Do the charges −1, −1 and 3/2 bind at masses 1, 1/4 and 1?

In the 3D continuum (ħ = 1), three particles with masses 1, 1/4 and 1 and charges −1, −1 and 3/2 have
H = p₁²/2 + 2p₂² + p₃²/2 + 1/r₁₂ − 3/(2r₁₃) − 3/(2r₂₃).
E is the bottom of the spectrum at zero total momentum, with no exchange symmetry imposed.

Final and intermediate bounds are rounded outwards (lower ones down, upper ones up), with their coefficients rounded in the safe direction. Percentages come from the printed numbers.

1. The threshold. The atom 13 has reduced mass 1/2 and energy −9/16 and the atom 23 has reduced mass 0.2 and energy −0.225, so binding means E < −9/16. Far away, particle 2 feels −1/(2r), which guarantees some binding but not how much.

2. One exponential. Any state's mean energy bounds E from above. Put r₁₂ = x + y, r₁₃ = x + z, r₂₃ = y + z, with volume r₁₂r₁₃r₂₃ dx dy dz. For the weight exp(−αx − βy − γz), let Π = αβγ. In units of 1/Π³, the overlap (the integral of 1) is 2(α + β + γ)(αβ + αγ + βγ) − 4Π, and the integral of 1/r₁₂ is 2α²β² + (α + β + γ)Π. By parts, ψ = e^(−F) has ⟨p²⟩ = ⟨∇²F⟩/2. Between two exponentials with exponents a, b and a′, b′ at a particle, its p² gives (a + b)(a′ + b′) − (ab′ + a′b)(1 − cos θ), with θ the angle there, and the integral of 1 − cos θ₁ is 4α²(β + γ). Take ψ = exp(−13r₁₃/2 − r₂₃).
ψ² has (α, β, γ) = (13, 2, 15), Π = 390 and overlap 2·30·251 − 4·390 = 13500. 1/r₁₂ gives 2·26² + 11700 = 13052, 1/r₁₃ gives 2·195² + 11700 = 87750 and 1/r₂₃ gives 2·30² + 11700 = 13500.
Then p₁² gives (13/2)·87750 = 570375, p₂² gives 13500 and p₃² gives (13/2)·87750 + 13500 = 583875. The kinetic energy is (1/2)·570375 + 2·13500 + (1/2)·583875 = 604125 and the net attraction is −13052 + (3/2)·87750 + (3/2)·13500 = 138823.
Multiplying the exponents by λ gives ⟨H⟩ ≤ 44.75λ² − 10.2831λ. At λ ≈ 0.1149, E ≤ −10.2831²/(4·44.75) ≤ −0.59073. That is 5.0% below −9/16.

3. Two exponentials. Take ψ = φ + χ/2, with φ = exp(−r₁₂ − 12r₁₃ − r₂₃) and χ = exp(3r₁₂ − 11r₁₃ − 8r₂₃).
φ² has (α, β, γ) = (26, 4, 26), Π = 2704 and overlap 2·56·884 − 4·2704 = 88192. 1/r₁₂ gives 2·104² + 151424 = 173056, 1/r₁₃ gives 2·676² + 151424 = 1065376 and 1/r₂₃ gives 2·104² + 151424 = 173056.
Then p₁² gives 173056 + 12·1065376 = 12957568, p₂² gives 173056 + 173056 = 346112 and p₃² gives 12·1065376 + 173056 = 12957568. The kinetic energy is (1/2)·12957568 + 2·346112 + (1/2)·12957568 = 13649792 and the net attraction is −173056 + (3/2)·1065376 + (3/2)·173056 = 1684592.
φχ has (α, β, γ) = (21, 7, 32), Π = 4704 and overlap 2·60·1043 − 4·4704 = 106344. 1/r₁₂ gives 2·147² + 282240 = 325458, 1/r₁₃ gives 2·672² + 282240 = 1185408 and 1/r₂₃ gives 2·224² + 282240 = 382592. The three 1 − cos θ give 68796, 10388 and 114688.
Then p₁² gives 104·106344 + 25·68796 = 12779676, p₂² gives 10·106344 − 5·10388 = 1011500 and p₃² gives 247·106344 − 107·114688 = 13995352. The kinetic energy is (1/2)·12779676 + 2·1011500 + (1/2)·13995352 = 15410514 and the net attraction is −325458 + (3/2)·1185408 + (3/2)·382592 = 2026542.
χ² has (α, β, γ) = (16, 10, 38), Π = 6080 and overlap 2·64·1148 − 4·6080 = 122624. 1/r₁₂ gives 2·160² + 389120 = 440320, 1/r₁₃ gives 2·608² + 389120 = 1128448 and 1/r₂₃ gives 2·380² + 389120 = 677920.
Then p₁² gives −3·440320 + 11·1128448 = 11091968, p₂² gives −3·440320 + 8·677920 = 4102400 and p₃² gives 11·1128448 + 8·677920 = 17836288. The kinetic energy is (1/2)·11091968 + 2·4102400 + (1/2)·17836288 = 22668928 and the net attraction is −440320 + (3/2)·1128448 + (3/2)·677920 = 2269232.
Relative to φ², the other two have the weights (169/294)³ ≈ 0.1899407 and (1/4)·(169/380)³ ≈ 0.02199122. The sums are about 111088 for the norm, 17075400 for the kinetic energy and 2119420 for the attraction.
Multiplying the exponents by λ gives ⟨H⟩ ≤ 153.711λ² − 19.0787λ. At λ ≈ 0.06206, E ≤ −19.0787²/(4·153.711) ≤ −0.59201.

Result: E ≤ −0.59201. The system is bound by at least 0.59201 − 9/16 = 0.02951, or about 5.2% of the atom's binding energy. A large basis gives −0.59400 (uncertified), so the proof finds about 94% of the binding.
Step 3's state has ⟨1/r₁₂⟩ ≤ 0.137, ⟨1/r₁₃⟩ ≈ 0.735 and ⟨1/r₂₃⟩ ≈ 0.146. So it stays below −9/16 while the coefficient of 1/r₁₂ is under 1 + 0.02951/0.137 ≥ 1.21.

Second case. Three particles with masses 1, 1/4 and 1 and charges −1, −1.05 and 3/2 have
H = p₁²/2 + 2p₂² + p₃²/2 + 1.05/r₁₂ − 3/(2r₁₃) − 1.575/r₂₃.

1. The threshold. The atom 13 has reduced mass 1/2 and energy −9/16 and the atom 23 has reduced mass 0.2 and energy −0.2480625, so binding means E < −9/16. Far away, particle 2 feels −0.525/r, which guarantees some binding but not how much.

2. One exponential. Take ψ = exp(−3r₁₃ − r₂₃/2).
ψ² has (α, β, γ) = (6, 1, 7), Π = 42 and overlap 2·14·55 − 4·42 = 1372. 1/r₁₂ gives 2·6² + 588 = 660, 1/r₁₃ gives 2·42² + 588 = 4116 and 1/r₂₃ gives 2·7² + 588 = 686.
Then p₁² gives 3·4116 = 12348, p₂² gives (1/2)·686 = 343 and p₃² gives 3·4116 + (1/2)·686 = 12691. The kinetic energy is (1/2)·12348 + 2·343 + (1/2)·12691 = 26411/2 and the net attraction is −1.05·660 + (3/2)·4116 + 1.575·686 = 6561.45.
Multiplying the exponents by λ gives ⟨H⟩ ≤ 9.625λ² − 4.78239λ. At λ ≈ 0.2484, E ≤ −4.78239²/(4·9.625) ≤ −0.59405. That is 5.6% below −9/16.

3. Two exponentials. Take ψ = φ + χ/2, with φ = exp(−r₁₂ − 12r₁₃ − r₂₃) and χ = exp(3r₁₂ − 11r₁₃ − 8r₂₃).
φ² has (α, β, γ) = (26, 4, 26), Π = 2704 and overlap 2·56·884 − 4·2704 = 88192. 1/r₁₂ gives 2·104² + 151424 = 173056, 1/r₁₃ gives 2·676² + 151424 = 1065376 and 1/r₂₃ gives 2·104² + 151424 = 173056.
Then p₁² gives 173056 + 12·1065376 = 12957568, p₂² gives 173056 + 173056 = 346112 and p₃² gives 12·1065376 + 173056 = 12957568. The kinetic energy is (1/2)·12957568 + 2·346112 + (1/2)·12957568 = 13649792 and the net attraction is −1.05·173056 + (3/2)·1065376 + 1.575·173056 = 1688918.4.
φχ has (α, β, γ) = (21, 7, 32), Π = 4704 and overlap 2·60·1043 − 4·4704 = 106344. 1/r₁₂ gives 2·147² + 282240 = 325458, 1/r₁₃ gives 2·672² + 282240 = 1185408 and 1/r₂₃ gives 2·224² + 282240 = 382592. The three 1 − cos θ give 68796, 10388 and 114688.
Then p₁² gives 104·106344 + 25·68796 = 12779676, p₂² gives 10·106344 − 5·10388 = 1011500 and p₃² gives 247·106344 − 107·114688 = 13995352. The kinetic energy is (1/2)·12779676 + 2·1011500 + (1/2)·13995352 = 15410514 and the net attraction is −1.05·325458 + (3/2)·1185408 + 1.575·382592 = 4077927/2.
χ² has (α, β, γ) = (16, 10, 38), Π = 6080 and overlap 2·64·1148 − 4·6080 = 122624. 1/r₁₂ gives 2·160² + 389120 = 440320, 1/r₁₃ gives 2·608² + 389120 = 1128448 and 1/r₂₃ gives 2·380² + 389120 = 677920.
Then p₁² gives −3·440320 + 11·1128448 = 11091968, p₂² gives −3·440320 + 8·677920 = 4102400 and p₃² gives 11·1128448 + 8·677920 = 17836288. The kinetic energy is (1/2)·11091968 + 2·4102400 + (1/2)·17836288 = 22668928 and the net attraction is −1.05·440320 + (3/2)·1128448 + 1.575·677920 = 2298060.
Relative to φ², the other two have the weights (169/294)³ ≈ 0.1899407 and (1/4)·(169/380)³ ≈ 0.02199122. The sums are about 111088 for the norm, 17075400 for the kinetic energy and 2126740 for the attraction.
Multiplying the exponents by λ gives ⟨H⟩ ≤ 153.711λ² − 19.1446λ. At λ ≈ 0.06227, E ≤ −19.1446²/(4·153.711) ≤ −0.59611.

Result: E ≤ −0.59611. The system is bound by at least 0.59611 − 9/16 = 0.03361, or about 6.0% of the atom's binding energy. A large basis gives −0.59784 (uncertified), so the proof finds about 95% of the binding.
Step 3's state has ⟨1/r₁₂⟩ ≤ 0.138, ⟨1/r₁₃⟩ ≈ 0.737 and ⟨1/r₂₃⟩ ≈ 0.146. So it stays below −9/16 while the coefficient of 1/r₁₂ is under 1.05 + 0.03361/0.138 ≥ 1.29.